Sturm sequences for a biaxial spin 8 in a field

A spin 8 has H = D(Sᶻ)² + bSᶻ + g[(S⁺)² + (S⁻)²]/2, in the sector of even Sᶻ. Enclose the two lowest levels E₀ and E₁ for
  (a) D = 1, b = 8, g = 2
  (b) D = 1, b = −3, g = 3
  (c) D = 2, b = 4, g = 1
  (d) D = 1, b = 2, g = 2

Bounds are rounded outwards (lower ones down, upper ones up), and square roots are rounded up. Percentages come from the rounded numbers as printed, and are rounded up.

(a) In the states with Sᶻ = 2k − 8, for k = 0 to 8, H is tridiagonal, and the squared element from k to k + 1 is cₖ = g²(k + 1)(2k + 1)(8 − k)(15 − 2k). The diagonal is d = (0, −12, −16, −12, 0, 20, 48, 84, 128), and c = (480, 2184, 3960, 5040, 5040, 3960, 2184, 480). With √c ≤ (22, 46.8, 63, 71, 71, 63, 46.8, 22), Gershgorin gives E₀ ≥ −146. Gaussian elimination writes H − E as a sum of squares, weighted by the pivots q₀ = d₀ − E and qₖ₊₁ = dₖ₊₁ − E − cₖ/qₖ. By Sylvester's law of inertia, as many are negative as there are levels below E. They are exact fractions, shown rounded:
E | pivots (rounded) | levels below E
−123 | 123.00, 107.10, 86.61, 65.28, 45.79, 32.93, 50.75, 163.97, 248.07 | 0
−122 | 122.00, 106.07, 85.41, 63.63, 42.80, 24.24, 6.62, −123.97, 253.87 | 1
−72 | 72.00, 53.33, 15.05, −203.12, 96.81, 39.94, 20.85, 51.27, 190.64 | 1
−71 | 71.00, 52.24, 13.19, −241.17, 91.90, 36.16, 9.48, −75.46, 205.36 | 2
So −123 < E₀ < −122 and −72 < E₁ < −71. E₁ − E₀ is 51 to within 2.0%.

(b) The diagonal is d = (88, 54, 28, 10, 0, −2, 4, 18, 40), and c = (1080, 4914, 8910, 11340, 11340, 8910, 4914, 1080). With √c ≤ (32.9, 70.1, 94.4, 106.5, 106.5, 94.4, 70.1, 32.9), Gershgorin gives E₀ ≥ −213.
E | pivots (rounded) | levels below E
−178 | 266.00, 227.94, 184.44, 139.69, 96.82, 58.88, 30.67, 35.77, 187.81 | 0
−177 | 265.00, 226.92, 183.35, 138.40, 95.07, 55.71, 21.08, −38.16, 245.30 | 1
−105 | 193.00, 153.40, 100.97, 26.75, −318.87, 138.56, 44.70, 13.06, 62.30 | 1
−104 | 192.00, 152.38, 99.75, 24.68, −355.53, 133.90, 41.46, 3.46, −167.79 | 2
So −178 < E₀ < −177 and −105 < E₁ < −104. E₁ − E₀ is 73 to within 1.4%.

(c) The diagonal is d = (96, 48, 16, 0, 0, 16, 48, 96, 160), and c = (120, 546, 990, 1260, 1260, 990, 546, 120). With √c ≤ (11, 23.4, 31.5, 35.5, 35.5, 31.5, 23.4, 11), Gershgorin gives E₀ ≥ −71.
E | pivots (rounded) | levels below E
−54 | 150.00, 101.20, 64.60, 38.68, 21.42, 11.18, 13.46, 109.43, 212.90 | 0
−53 | 149.00, 100.19, 63.55, 37.42, 19.33, 3.82, −158.45, 152.45, 212.21 | 1
−18 | 114.00, 64.95, 25.59, −20.68, 78.92, 18.03, 11.11, 64.84, 176.15 | 1
−17 | 113.00, 63.94, 24.46, −23.47, 70.68, 15.17, −0.25, 2303.66, 176.95 | 2
So −54 < E₀ < −53 and −18 < E₁ < −17. E₁ − E₀ is 36 to within 2.8%.

(d) The diagonal is d = (48, 24, 8, 0, 0, 8, 24, 48, 80), and c = (480, 2184, 3960, 5040, 5040, 3960, 2184, 480). With √c ≤ (22, 46.8, 63, 71, 71, 63, 46.8, 22), Gershgorin gives E₀ ≥ −142.
E | pivots (rounded) | levels below E
−117 | 165.00, 138.09, 109.18, 80.73, 54.57, 32.64, 19.69, 54.05, 188.12 | 0
−116 | 164.00, 137.07, 108.07, 79.36, 52.49, 27.98, −1.53, 1589.15, 195.70 | 1
−65 | 113.00, 84.75, 47.23, −18.84, 332.46, 57.84, 20.54, 6.65, 72.81 | 1
−64 | 112.00, 83.71, 45.91, −22.25, 290.48, 54.65, 15.54, −28.56, 160.81 | 2
So −117 < E₀ < −116 and −65 < E₁ < −64. E₁ − E₀ is 52 to within 2.0%.